Raising a lower bound a few Pauli strings at a time: 6 electrons in 5 orbitals of 2-azetidinone with its C2–N bond stretched to 2.00 Å

2-azetidinone (C₃H₅NO, SMILES O=C1CCN1, with its heavy atoms numbered from the left), with its C2–N bond stretched from 1.35 to 2.00 Å. Bond lengths in Å: O–C2 1.16; C2–C3 1.48. We keep 6 electrons in 5 localized RHF/6-31G orbitals, and freeze the other 32. Filled in the mean field: 1 = σ(C2–C3), 2 = p(O), 3 = σ(C2–N). Empty: 4 = σ*(O–C2–N), 5 = σ*(C2–C3).

We keep only the states in which each of the orbital pairs (1, 5) and (3, 4) holds one up and one down electron. Orbital 2 stays full. Each electron is then a qubit, which is 0 in the first orbital of its pair and 1 in the second. Qubits 1 and 2 are the pairs' up electrons, and 3 and 4 their down electrons. Leaving out states can only raise the energy, so a lower bound for these qubits is not one for the whole active space. In Pauli strings, with rounded coefficients in millihartree and without its constant or any very small terms, H is defined as the average of this sum and its image under the exchange of qubits 1 ↔ 3 and 2 ↔ 4:
12 X1 − 1007 Z1 − 71 X2 − 441 Z2 − 65 X1X2 − 21 X1Z2 + 6 Y1Y2 − 4 Z1Z2 + 146 X1X3 + 49 X1Z3 + 17 Z1Z3 − 88 X1X4 − 40 X1Z4 − 16 Z1X4 − 3 Z1Z4 + 149 X2X4 + 88 X2Z4 + 27 Z2Z4

E₀ is the lowest eigenvalue of this H. Its energy is linear in the moments, the expectation values of Pauli strings. As H is real, we can take the state to be real, so that strings with an odd number of Y's have moment zero. We also average the state over the exchange, so that a string and its image have the same moment. Minimizing ⟨H⟩ over all values of the moments that meet a chosen set of necessary conditions is a semidefinite program, and gives a lower bound (the moment or sum-of-squares hierarchy, or bootstrap).

The conditions that we impose are:
- Box bounds: every moment is within ±1.
- The square O†O has ⟨O†O⟩ ≥ 0 for every real combination O of the operators in a chosen basis, so that their moment matrix ⟨A†B⟩ is positive semidefinite. The basis can hold 1 and any string on one or two qubits, times i if it has an odd number of Y's. Products follow from X² = Y² = Z² = 1, XY = iZ, YZ = iX and ZX = iY. A moment enters the program when it first appears in H or in a condition, so a larger basis can bring new unknowns. So we test a candidate on the known part of its matrix, leaving out the operators whose products with it are new moments.

This H is small enough to diagonalize, so we do that first. To make a trial state, we take the main kets of the exact lowest state, and optimize and round their amplitudes. This trial state, which we don't normalize, gives an upper bound. Its kets give the qubits in order, with Z = 1 on 0 and Z = −1 on 1.
ψ = 200|0000⟩ − 33|0101⟩ − 14|1010⟩ − 6|0100⟩ − 6|0001⟩ + 5|0110⟩ + 5|1001⟩ + 3|1100⟩ + 3|0011⟩ + 3|1111⟩ − |1000⟩ − |0010⟩ + |1101⟩ + |0111⟩
Its energy is U ≈ −1449.011, and its correlation energy, counted from its first ket, is 38. By the gap we mean U minus the lower bound, and by a gain or loss a rise or fall of the lower bound. We also use E₀ to judge our progress and decide when to stop.

We start with these operators in the basis:
Basis: 1
The bound is then −2250.

At each step we look for single operators or small groups that would rule out the current minimizer, and shortlist them, mainly by cheap estimates that use ψ. We try each candidate by solving again, and keep the one that raises the bound most per operator. Those that we show or work through are picked afterwards: the winner, and a sample that favours large gains and violations. Choices are made before rounding, and ties or very near ties are broken arbitrarily. Gains, losses and computed bounds follow from the rounded gaps, so a very small gain or loss shows as zero. Moments, matrix entries, weights and other diagnostics are each rounded from unrounded values, so they can disagree in the last digits, or show as zero when small. Numbers are computed in floating point unless they are called proved. Proved bounds are rounded outwards, and the windows between them come from the printed numbers, as do percentages. By the minimizer we mean the optimal moments, taken near their analytic centre if they aren't unique.

In tables, O combines the new operators, and perhaps some already in the basis, so that its square has a negative average at the minimizer.

Steps 1 to 6, showing only what we keep:
step | gap | add | O | ⟨O†O⟩ | in ψ | gain
1 | 801 | X2, Z4 | X2 + Z4 − 1 | −3.0 | 1.1 | 142
2 | 659 | iX2Y4 | Z4 + 0.7 iX2Y4 − 0.7 | −0.82 | 0.21 | 128
3 | 531 | iX1Y4 | iX1Y4 − 0.8 Z4 − 0.8 iX2Y4 | −1.3 | 1.8 | 106
4 | 425 | Z2Z4 | Z4 − Z2Z4 − 1 | −3.0 | 1.2 | 61
5 | 364 | X1, X3, Z3 | X1 − Z4 + 0.8 X3 + 0.8 Z3 | −5.1 | 1.6 | 172
6 | 192.1 | iY1 | X1 + 0.7 iY1 + 0.7 X3 | −0.77 | 0.40 | 132.1

The dual solution is a certificate: it writes ⟨H⟩ as the bound plus nonnegative terms, such as weighted squares. A term's slack is its value in ψ, so the slacks add up to the gap and show where the bound, or ψ, falls short. In a tight certificate, an operator's square can therefore have a large weight only if the operator nearly annihilates ψ. A certificate's split into squares isn't unique, so squares that we quote in different places can come from different splits.

Step 7. The gap is 60.0. We try 51 candidates, and show 11.
Terms with most slack, taking at most one from each block: 17(1 + ⟨Z1Z3⟩) has 34; the square of Z4 + 0.33 iX2Y4 + 0.27 X2 − 0.87 + … with weight 162 has 16.
(a) The minimizer has ⟨Z1Z3⟩ = −1 (1.00 in ψ) and ⟨Z1⟩ = 0.99. For O = Z3 − Z1Z3 − 1,
⟨O†O⟩ = 3 − 4⟨Z1⟩ + 2⟨Z1Z3⟩ = 3.00 − 3.96 − 2.00 = −2.96, against 1.0 in ψ.
Adding Z1Z3 would bring in 4 new moments, and constrain ⟨Z1Z3⟩, whose box-bound term has slack 34. It gains 33.4.
(b) For O = X1 + iY1 − X1Z3,
⟨O†O⟩ = 3 − 4⟨Z1⟩ + 2⟨Z1Z3⟩ = 3.00 − 3.96 − 2.00 = −2.96, against 1.0 in ψ.
Adding X1Z3 would bring in the new moments ⟨X1X2Z3⟩, ⟨Z1Z2X3⟩ and ⟨X1Z2Z3Z4⟩, and constrain ⟨Z1Z3⟩, whose box-bound term has slack 34. It gains 34.1.
Gains from other candidates: Z1 → 34.1; iY3 → 6.3; Z1Z2, Z1Z3 and Z2Z3 → 35.4; X1Z3 and iY1Z3 → 34.6; iY1Z3 → 33.5; X1X4 → 3.0; X2Z4 → 7.8; iX3Y4 → 7.0; iY3X4 → 5.8.
We keep X1Z3. To see why X1Z3 and X1 go together, note that X1Z3|0000⟩ = X1|0000⟩. So this ket of ψ is annihilated by X1Z3 − X1. Its square averages to 0.023 in ψ, against 1.0 for X1Z3 alone. The new certificate has X1Z3 in the square of X1 − 0.92 X1Z3 + 0.15 X3 + 0.14 + …, with weight 139.

Step 8. The gap is 25.91. We try 51 candidates, and show 8.
Terms with most slack: the square of Z4 + 0.33 iX2Y4 + 0.26 X2 − 0.89 + … with weight 164 has 16; 6.0(1 + ⟨Y1Y2⟩) has 6.
(a) The minimizer has ⟨Y1Y2⟩ = −1 (−0.04 in ψ; coefficient 6 in ⟨H⟩, counting every term with this moment) and ⟨Z1⟩ = 0.99. For O = X1 + 0.7 iY1 + 0.7 iZ1Y2,
⟨O†O⟩ = 1.98 − 1.4⟨Z1⟩ + 1.4⟨Y1Y2⟩ = 1.98 − 1.39 − 1.40 = −0.81, against 0.54 in ψ.
Adding iZ1Y2 would bring in the new moments ⟨Y1Y2Z3⟩ and ⟨Z1X2Z4⟩. It gains 15.27.
(b) The minimizer has ⟨Z1X4⟩ = 0.55 (−0.05 in ψ; coefficient −16 in ⟨H⟩), ⟨X1Z2X4⟩ = 0.49 (0.05 in ψ; coefficient 0 in ⟨H⟩) and ⟨Z2⟩ = 0.89. For O = X1X4 + iX1Y4 + 0.5 iY1 − 0.4 Z2Z4,
⟨O†O⟩ = 2.41 − 2⟨Z2⟩ − ⟨Z1X4⟩ − 0.8⟨X1Z2X4⟩ = 2.41 − 1.78 − 0.55 − 0.39 = −0.31, against 0.53 in ψ.
Adding X1X4 would bring in 5 new moments. It gains 2.89.
Gains from other candidates: iY2 → 13.10; iY1Z2 → 7.04; iY1Z3 and iY2Z3 → 8.20; iX3Y4 → 6.90; iY3X4 → 5.74; Z3X4 → 3.25.
We keep iZ1Y2. Note that iZ1Y2|0000⟩ = −X2|0000⟩. So this ket of ψ is annihilated by iZ1Y2 + X2. Its square averages to 0.13 in ψ, against 1.0 for iZ1Y2 alone. The new certificate has iZ1Y2 in the square of Z4 + 0.37 X2 + 0.32 iZ1Y2 + 0.08 X1 − 0.82 + …, with weight 119, and its cross terms with iZ1Y2 supply all of the coefficient 6 of ⟨Y1Y2⟩ in ⟨H⟩.

Step 9. The gap is 10.64. We try 50 candidates, and show 7.
Terms with most slack: the square of Z4 − 0.38 X1 − 0.36 iY1 − 1 + … with weight 137 has 6.9.
(a) The minimizer has ⟨X1Z2X4⟩ = 0.467 (0.05 in ψ; coefficient 0 in ⟨H⟩) and ⟨Z2⟩ = 0.901. For O = Z4 − 0.9 Z2Z4 − 0.5 X2X3,
⟨O†O⟩ = 2.06 − 1.8⟨Z2⟩ − ⟨X1Z2X4⟩ = 2.060 − 1.622 − 0.467 = −0.029, against 0.31 in ψ.
Adding X2X3 would bring in the new moment ⟨X1X2X3⟩. It gains 2.60.
(b) The minimizer has ⟨X1X4⟩ = 0.23 (0.04 in ψ; coefficient −88 in ⟨H⟩), ⟨Z1⟩ = 0.988, ⟨X1X3⟩ = −0.15 and ⟨X1X2Z3⟩ = 0.08. For O = X3 + iY3 − 0.2 X2 + 0.2 X1Z3,
⟨O†O⟩ = 2.08 − 2⟨Z1⟩ − 0.4⟨X1X4⟩ + 0.4⟨X1X3⟩ − 0.08⟨X1X2Z3⟩ = 2.080 − 1.976 − 0.092 − 0.060 − 0.006 = −0.054, against 0.029 in ψ.
Adding iY3 would bring in 4 new moments. It gains 4.39.
Gains from other candidates: X4 → 7.96; X4, X2Z4 and X3Z4 → 8.55; iY4 → 0.73; Y1Y4 → 1.53; iZ2Y3 → 0.06.
We keep X4.

Step 10. The gap is 2.682. We try 51 candidates, and show 8.
The off-diagonal moments that lower the minimizer's energy most, relative to ψ, are ⟨X1X3⟩ = −0.150 (−0.138 in ψ; coefficient 146 in ⟨H⟩), ⟨X2Z4⟩ = −0.083 (−0.068 in ψ; coefficient 88 in ⟨H⟩) and ⟨Z1X4⟩ = 0.02 (−0.05 in ψ; coefficient −16 in ⟨H⟩).
add | O | ⟨O†O⟩ | in ψ | gain
iY4 | Z3 + 0.7 X4 + 0.7 iY4 − 0.9 | −0.10 | 0.079 | 1.203
Z1X3 | X3 − Z1X3 − Z2Z4 + 0.9 Z3 − 0.8 X2 − 0.8 iZ1Y2 | −0.033 | 0.11 | 0.132
iZ1Y4 | X4 + iZ1Y4 + 0.3 X2 | −0.10 | 0.029 | 0.577
Z2Z3 | Z2Z3 + 0.7 Z2Z4 − 1.7 | −0.082 | 0.14 | 0.242
iY2Z4 | iY2Z4 + 0.5 X2 − 0.5 iZ1Y2 − 0.5 X1Z3 + 0.4 X1 | −0.066 | 0.048 | 1.186
iZ2Y4 | Z3 + X4 + 0.9 iZ2Y4 − 0.9 | −0.19 | 0.043 | 1.256
Z3X4 | Z3 + X4 − Z3X4 − 1 | −0.47 | 0.046 | 0.768
Z3Z4 | Z2Z4 − Z3Z4 + 0.6 Z4 − 0.6 | −0.10 | 0.045 | 1.441
We keep Z3Z4. Note that Z3Z4|0000⟩ = Z4|0000⟩. So this ket of ψ is annihilated by Z3Z4 − Z4. Its square averages to 0.023 in ψ, against 1.0 for Z3Z4 alone. The new certificate has Z3Z4 in the square of iY1 + 0.61 X1 − 0.57 Z4 + 0.57 Z3Z4 + 0.64 + …, with weight 48.

Step 11. The gap is 1.241. We try 50 candidates, and show 8.
Off the diagonal, the energy is lowered most by ⟨X1X2⟩ = 0.033 (0.018 in ψ; coefficient −65 in ⟨H⟩), ⟨X1X3⟩ = −0.142 (−0.138 in ψ; coefficient 146 in ⟨H⟩), ⟨Z1X4⟩ = −0.026 (−0.048 in ψ; coefficient −16 in ⟨H⟩) and ⟨X1Z2⟩ = 0.006 (−0.008 in ψ; coefficient −21 in ⟨H⟩).
add | O | ⟨O†O⟩ | in ψ | gain
iY2 | X2 + 0.9 iY2 − 0.9 X1Z3 + 0.8 X1 + 0.3 X4 | −0.074 | 0.020 | 0.402
X1Z2, iY2Z3, Z2X4 | X4 − 0.8 Z2X4 + 0.7 X1 + 0.7 X2 − 0.7 X1Z2 + 0.5 iY2Z3 | −0.13 | 0.057 | 0.238
Z1X3 | X2 − Z1X3 + 0.9 X3 + 0.9 iZ1Y2 + 0.4 X4 | −0.035 | 0.046 | 0.053
iZ1Y4 | X4 + 0.9 iZ1Y4 + 0.6 Z3 − 0.6 Z4 + 0.3 X2 − 0.2 iX2Y4 | −0.020 | 0.029 | 0.089
X2Z3 | X1 + X2 − X1Z3 − X2Z3 | −0.14 | 0.023 | 0.096
Z2Z3 | Z2Z3 + Z2Z4 − Z3Z4 − 0.1 X2 − 1 | −0.016 | 0.0077 | 0.079
iX3Y4 | Z4 + 0.6 Z3 − 0.6 Z3Z4 + 0.14 iX2Y4 − 0.07 iX3Y4 − 0.96 | −0.0039 | 0.0039 | 0.123
iY3X4 | Z4 − 0.6 Z3Z4 + 0.5 Z3 + 0.14 iX2Y4 − 0.07 iY3X4 − 0.9 | −0.0039 | 0.0037 | 0.132
We keep iY2. Note that iY2|0000⟩ = −X2|0000⟩. So this ket of ψ is annihilated by iY2 + X2. Its square averages to 0.11 in ψ, against 1.0 for iY2 alone. The new certificate has iY2 in the square of X2 + 0.91 iY2 + 0.69 Z4 + 0.3 X4 + …, with weight 107.

Step 12. The gap is 0.839. We try 51 candidates, and show 7.
The minimizer has ⟨Z1X2⟩ = −0.105 (−0.05 in ψ; coefficient 0 in ⟨H⟩), ⟨Z1⟩ = 0.988, ⟨X2⟩ = −0.045 and ⟨Z1Z2Z4⟩ = 0.989. For O = iY2 − Z4 + Z1Z2 − 0.9 iZ1Y2,
⟨O†O⟩ = 3.81 + 2⟨Z1X2⟩ − 1.8⟨Z1⟩ − 2⟨Z1Z2Z4⟩ − 1.8⟨X2⟩ = 3.810 − 0.210 − 1.778 − 1.978 + 0.081 = −0.075, against 0.051 in ψ.
Adding Z1Z2 would bring in 4 new moments. It gains 0.436.
Gains from other candidates: Z1 → 0.377; Z2 → 0.346; iY4 → 0.387; X1X4 → 0.261; Z1X4 → 0.351; iZ2Y4 → 0.249.
We keep Z1Z2.

Step 13. The gap is 0.403. We try 51 candidates, and show 6.
Terms with most slack: the square of X2 + 0.94 Z4 + 0.91 iY2 − 0.44 X1 + … with weight 88 has 0.19.
add | O | ⟨O†O⟩ | in ψ | gain
X1X3 | Z1Z2 + 0.8 Z3 + 0.3 iX2Y4 − 0.2 X1X3 − 0.18 iX1Y4 − 1.8 | −0.023 | 0.035 | 0.012
Y1Y4 | Z1Z2 − iX1Y4 + 0.9 Y1Y4 − 0.8 Z4 | −0.17 | 0.073 | 0.027
iZ1Y4 | X4 + 0.9 X2 + 0.8 iZ1Y4 + 0.6 iY2 | −0.029 | 0.029 | 0.056
iY2X3 | Z4 − Z3Z4 + 0.2 iY2X3 | −0.0046 | 0.045 | 0.066
Y2Y4 | Z2Z4 − 0.9 Y2Y4 − 0.8 Z1Z2 + 0.6 iX2Y4 | −0.029 | 0.029 | 0.083
iZ2Y4 | iY1 + iZ2Y4 + 0.9 X1 + 0.9 X4 | −0.20 | 0.032 | 0.017
We keep Y2Y4.

Step 14. The gap is 0.320. We try 50 candidates, and show 6.
add | O | ⟨O†O⟩ | in ψ | gain
Z1 | Z1 − Z3 − 0.5 Z1Z2 + 0.5 Z3Z4 | −0.0090 | 0.0088 | 0.007
Z2 | Z2 + Z4 − Z2Z4 + 0.7 Y2Y4 − 1.1 | −0.013 | 0.0027 | 0.120
iY4 | iY4 + 0.95 X4 − 0.9 X1Z3 + 0.87 X1 − 0.3 iZ1Y2 + 0.1 X3 | −0.0087 | 0.014 | 0.043
iY1X4 | Z1Z2 + iX1Y4 − iY1X4 − Z2Z4 | −0.18 | 0.23 | 0.011
iZ2Y4 | iY1 + X1Z3 − 0.9 X4 − 0.9 iZ2Y4 | −0.14 | 0.018 | 0.009
X3Z4 | X2 + 0.94 iY2 + 0.3 X4 − 0.23 X3Z4 + 0.17 X3 + 0.06 Z4 | −0.0041 | 0.0057 | 0.020
We keep Z2.

Step 15. The gap is 0.200. We try 50 candidates, and show 9.
Terms with most slack: the square of X1 + 0.99 iY1 + 0.47 X2 + 0.46 iY2 + … with weight 279 has 0.11.
add | O | ⟨O†O⟩ | in ψ | gain
Z1 | Z1 − Z3 + 0.6 Z2 − 0.6 Z4 − 0.4 Z1Z2 + 0.4 Z3Z4 | −0.0080 | 0.0059 | 0.009
iY4 | X4 + iY4 − X1Z3 + 0.9 X1 − 0.3 iZ1Y2 + 0.1 X3 | −0.019 | 0.020 | 0.037
Z1X2, Z1X4 | X1Z3 + 0.9 iY1 + 0.7 Z1X4 − 0.6 X4 + 0.59 iZ1Y2 + 0.58 Z1X2 | −0.016 | 0.016 | 0.040
Y1Y4 | Z2 − Z2Z4 + 0.8 Y1Y4 − 0.7 iX1Y4 + 0.3 Y2Y4 | −0.024 | 0.016 | 0.010
Z1X4 | iY1 + X1Z3 − 0.7 X4 + 0.65 Z1X4 | −0.0065 | 0.012 | 0.012
iY2X3, Y2Y3, Z2Z3 | Z2Z3 + 0.7 iY2X3 − 0.6 Y2Y3 − 0.6 Z3Z4 − 0.48 Z1Z2 | −0.016 | 0.018 | 0.017
Z2X4 | iY2 + 0.94 X2 + 0.42 iY1 + 0.39 X1 + 0.3 Z2X4 + 0.07 Z2Z4 | −0.00069 | 0.00029 | 0.002
iX3Y4 | Y2Y4 − 0.8 iX2Y4 − 0.76 Z3 + 0.76 Z3Z4 − 0.3 Z4 + 0.07 iX3Y4 | −0.0017 | 0.0024 | 0.041
Z3X4 | X1 + X4 − X1Z3 − Z3X4 | −0.025 | 0.036 | 0.006
We keep iX3Y4.

Step 16. The gap is 0.159. We try 51 candidates, and show 6.
add | O | ⟨O†O⟩ | in ψ | gain
iX1Y2, iY2X3, Y2Y3 | iY2X3 − Y2Y3 − 0.8 Z1Z2 + 0.8 Z2Z4 − 0.3 Y2Y4 + 0.1 iX1Y2 | −0.061 | 0.017 | 0.058
Z1X2, Z1X4 | Z1X2 + X1Z3 − 0.95 X1 + 0.9 iZ1Y2 + 0.3 Z1X4 − 0.2 X3 | −0.014 | 0.012 | 0.041
Z1X3 | X2 + 0.94 iY2 − 0.5 Z1X3 + 0.46 X3 + 0.3 X4 + 0.07 Z1Z2 | −0.0068 | 0.0037 | 0.013
Z1Z4 | Z1Z4 − Z3Z4 − 0.7 Z1Z2 + 0.6 Z3 − 0.21 iX2Y4 | −0.016 | 0.019 | 0.017
Z2X4 | X4 − Z2X4 − 0.9 X1 − 0.9 iY1 − 0.3 iY2 | −0.045 | 0.025 | 0.009
iZ2Y4 | iY1 − X4 + X1Z3 − 0.9 iZ2Y4 | −0.046 | 0.020 | 0.020
We keep Z1X2 and Z1X4. Note that Z1X2|0000⟩ = −iZ1Y2|0000⟩. So this ket of ψ is annihilated by Z1X2 + iZ1Y2. Its square averages to 0.11 in ψ, against 1.0 for Z1X2 alone. The new certificate has Z1X2 in the square of iX2Y4 − 0.81 Y2Y4 + 0.57 Z1X2 + 0.56 iZ1Y2 + …, with weight 43.

With 20 operators added, the bound is −1449.129 and the gap is 0.118. We stop here, because little is left to gain in this way.

Putting every allowed operator into the basis would leave a gap of 0.063.

To see which of the first 15 choices still matter, we take each out of the final basis in turn:
operators | gain when added | loss if removed now
X2, Z4 | 142 | 1.179
iX2Y4 | 128 | 0.191
iX1Y4 | 106 | 0.039
Z2Z4 | 61 | 0.005
X1, X3, Z3 | 172 | 178.8
iY1 | 132.1 | 38.1
X1Z3 | 34.1 | 34.0
iZ1Y2 | 15.27 | 0.031
X4 | 7.96 | 0.038
Z3Z4 | 1.441 | 0.010
iY2 | 0.402 | 0.261
Z1Z2 | 0.436 | 0.001
Y2Y4 | 0.083 | 0.156
Z2 | 0.120 | 0.104
iX3Y4 | 0.041 | 0.042

The sum-of-squares certificate for the conditions that we chose, rounded to rational numbers and verified in exact arithmetic, proves E₀ ≥ −1449.130. These are some of its main squares:
weight | operator | slack
511 | X1 + 0.96 iY1 + 0.14 X3 − 0.07 iY2 + … | 0.059
94 | iX2Y4 − 0.79 Y2Y4 + 0.71 X2 + 0.67 iY2 + … | 0.024
44 | iY2 + 0.99 X2 − 0.35 iZ1Y2 − 0.34 + … | 0.024
3.2 | X1Z3 + 0.96 iY1 + 0.95 Z1X2 + 0.62 iZ1Y2 + … | 0.009
1.2 | Z4 − 0.73 Z2 + 0.69 Z2Z4 − 0.92 + … | 0.002

With the trial state, we have proved −1449.130 ≤ E₀ ≤ −1449.011, a window of 0.119, or 0.31% of ψ's correlation energy. Our earlier diagonalization gave E₀ ≈ −1449.075, so the lower bound is off by 0.055 and the upper by 0.064.